An off-centre donor in a flat parabolic dot and a perpendicular magnetic field

The confinement has ω_x = 0.25 and ω_y = 0.25, and B = 1 lies along z. In effective atomic units and without spin, H = ½(p + A)² + 0.03125(x − 2)² + 0.03125y² − 1/r, with A = (−½y, ½x). Enclose E, the lowest level, in the 2D continuum.

Bounds, including intermediate ones, are rounded outwards (lower ones down, upper ones up). Gaps and percentages come from the printed numbers.

Expanded, H = H₀ − 1/r with H₀ = ½p² + (5/32)r² − 0.125x + ½L_z + 0.125. Its normal modes have Ω⁴ − 1.125Ω² + 1/256 = 0, or Ω = 0.05902 and 1.059. So its spectrum starts at E₀ ≈ 0.5590.

By the diamagnetic inequality, 0.4975(p + A)² − 1/r ≥ −2/0.995. The rest of H is at least 0.017, so E ≥ −1.994. Giving 0.09p² to the attraction puts its level n = 1/2 at −2/0.18. Then H₀ − 0.09p² has Ω⁴ − 1.0125Ω² + 3.906e-5 = 0, or Ω = 0.006211 and 1.006; and a classical minimum of −0.9, so it's at least −0.394. Together, E ≥ −11.506. From above, the trial function e^(−λr) with n, m = 1/2, 0 has ⟨H⟩ = 0.5λ² − 2λ + 0.125 + (15/64)/λ², and λ = 2.1 gives E ≤ −1.816.

To prove E ≥ ε, show that H − ε has no negative eigenvalue. For a share t of the kinetic energy, write H − ε = [t(p² + λ²)/2 − 1/r] + W. The bracket is diagonal in the Sturmians, which are Coulomb functions with the common exponent λ and ⟨1/r⟩ = 1. Its entries are tλn − 1, with n = radial nodes + |m| + ½, so only the first few are negative. If W ≥ 0, then W ≥ WP(PWP)⁻¹PW for any projector P (Aronszajn), and with P on a few Sturmians that leaves a finite matrix. For one function φ, with w = ⟨s, Wφ⟩ on each Sturmian s, the determinant changes sign, so that one negative eigenvalue is lifted, if ⟨φ, Wφ⟩ + Σw²/(tλn − 1) < 0. Sturmians left out of a table have w = 0.

Take t = 0.18, λ = 6 and ε = −3.7. Then H₀ − 0.09p² has Ω⁴ − 1.0125Ω² + 3.90625e-5 = 0, or Ω = 0.00621142 and 1.00621; and a classical minimum of −0.9, so it's at least −0.39379. That is at least ε + tλ²/2 = −0.46, so W ≥ 0. For the single Sturmian φ with n, m = 1/2, 0, which L_z annihilates,
  Wφ = [2.46/r − 14.175 + (5/32)r² − 0.125x]φ.
The table has each operator's element between s and φ at λ = 1. By scaling, w is their sum with the weights −14.175/6 = −2.3625, 0.15625/6³ ≈ 7.2338e-4 and −0.125/6² ≈ −0.0034722, plus 2.46 for s = φ.
s (n, m) | overlap | r² | x | w | tλn − 1 | w²/(tλn − 1)
1/2, 0 | 1/2 | 3/4 | 0 | 1.2793 | −0.46 | −3.5578
3/2, 0 | −1/2 | −9/4 | 0 | 1.1796 | 0.62 | 2.2443
3/2, 1 | 0 | 0 | 3√2/8 | −0.0018414 | 0.62 | 5.47e-6
3/2, −1 | 0 | 0 | 3√2/8 | −0.0018414 | 0.62 | 5.47e-6
5/2, 0 | 0 | 9/4 | 0 | 0.0016276 | 1.7 | 1.56e-6
5/2, 1 | 0 | 0 | −√6/8 | 0.0010631 | 1.7 | 6.65e-7
5/2, −1 | 0 | 0 | −√6/8 | 0.0010631 | 1.7 | 6.65e-7
7/2, 0 | 0 | −3/4 | 0 | −5.4254e-4 | 2.78 | 1.06e-7
The last column and ⟨φ, Wφ⟩ = 1.2793 add up to −0.034 < 0. That lifts the bracket's only negative entry, so E ≥ −3.7.

A mixture φ = Σ c·s does better, at t = 0.16, λ = 5 and ε = −1.95. Then H₀ − 0.08p² has Ω⁴ − 1.025Ω² + 0.00015625 = 0, or Ω = 0.0123475 and 1.01235; and a classical minimum of −0.4, so it's at least 0.11234. That covers ε + tλ²/2 = 0.05. With ⟨X⟩ for ⟨s, Xφ⟩ at λ = 5,
  w = ⟨s, Wφ⟩ = 4.2·n·c − 10.425⟨1⟩ + 0.15625⟨r²⟩ − 0.125⟨x⟩, as L_z annihilates φ.
s (n, m) | c | ⟨1⟩ | ⟨r²⟩ | ⟨x⟩ | w | tλn − 1 | w²/(tλn − 1)
1/2, 0 | 20 | 2.7000 | 0.28200 | 0 | 13.897 | −0.6 | −321.88
3/2, 0 | −7 | −4.5000 | −1.1580 | 0 | 2.6316 | 0.2 | 34.627
3/2, 1 | 0 | 0 | 0 | 0.99702 | −0.12463 | 0.2 | 0.0777
3/2, −1 | 0 | 0 | 0 | 0.99702 | −0.12463 | 0.2 | 0.0777
5/2, 0 | 2 | 2.4000 | 1.9020 | 0 | −3.7228 | 1 | 13.859
5/2, 1 | 0 | 0 | 0 | −1.2125 | 0.15156 | 1 | 0.0230
5/2, −1 | 0 | 0 | 0 | −1.2125 | 0.15156 | 1 | 0.0230
7/2, 0 | 0 | −0.60000 | −1.5780 | 0 | 6.0084 | 1.8 | 20.056
7/2, 1 | 0 | 0 | 0 | 0.62354 | −0.077943 | 1.8 | 0.00338
7/2, −1 | 0 | 0 | 0 | 0.62354 | −0.077943 | 1.8 | 0.00338
9/2, 0 | 0 | 0 | 0.67200 | 0 | 0.10500 | 2.6 | 0.00424
9/2, 1 | 0 | 0 | 0 | −0.13416 | 0.016770 | 2.6 | 1.08e-4
9/2, −1 | 0 | 0 | 0 | −0.13416 | 0.016770 | 2.6 | 1.08e-4
11/2, 0 | 0 | 0 | −0.12000 | 0 | −0.018750 | 3.4 | 1.03e-4
Here Σ cw = 252.1 and the last column sums to −253.1. Their total is negative, so E ≥ −1.95.

Now P takes all Sturmians with n ≤ N. The upper bound is Rayleigh–Ritz's in the same shells, with its own λ, and both are checked in interval arithmetic.
N | functions | λ | t | lower | upper | gap/binding | seconds, given λ
1/2 | 1 | 6.5 | 0.17 | −3.7 | −1.81 | 0.79 | 0.01
3/2 | 4 | 2.5 | 0.189 | −1.832 | −1.8204 | 0.0049 | 0.02
5/2 | 9 | 2 | 0.19 | −1.82127 | −1.820494 | 3.3e-4 | 0.01
9/2 | 25 | 2.5 | 0.18 | −1.8205445 | −1.8205342 | 4.3e-6 | 0.02
13/2 | 49 | 3 | 0.18 | −1.82053498 | −1.82053486 | 5.0e-8 | 0.02
With E₀ ≈ 0.559016994, the binding energy obeys 2.37955185 ≤ E₀ − E ≤ 2.37955198, and relative gaps use its lower end. The earlier lower bounds fall short of the best upper one by 7.3% (diamagnetic inequality), 407% (shared kinetic energy), 79% (one-function projection) and 5.4% (mixture). For a host like ZnSe (mass 0.16, permittivity 9) the energy unit is 53.8 meV, so this level lies about 128 meV below E₀ at 74.3 T.

Perturbation theory from −2 adds 47/256 at first order, and −0.003791 (|m| = 0) and −0.001282 (|m| = 1) at second order. Its total, −1.821479, is below the best lower bound by 0.040% of the binding energy.

The best Ritz function's moments (uncertified), with the first trial's in brackets, are ⟨1/r⟩ ≈ 4.10 (4.20), ⟨x²⟩ ≈ 0.171 (0.170), ⟨y²⟩ ≈ 0.170 (0.170), ⟨x⟩ ≈ 0.0170 (0) and ⟨L_z⟩ ≈ −1.88e-4 (0). The weights of abs(m) = 0, 1 and 2 are 0.99952, 4.7e-4 and 4.7e-7.

Varying the offset, which leaves E₀ the same:
offset | binding at least | at most
0.2 | 2.5022 | 2.5023
1.2 | 2.4588 | 2.4589
2 | 2.3795 | 2.3796
2.6 | 2.2940 | 2.2941

The lowest level of H + gx is concave in g, and its slope is the mean ⟨x⟩. So the chords between lower bounds at ±g and E ≤ −1.82053486 enclose that mean.
g | lower at g | lower at −g | mean ≥ | ≤
0.04 | −1.81996519 | −1.82132403 | 0.0142 | 0.0198
0.004 | −1.82046817 | −1.82060399 | 0.01667 | 0.01729
0.0004 | −1.82052820 | −1.82054178 | 0.01665 | 0.01730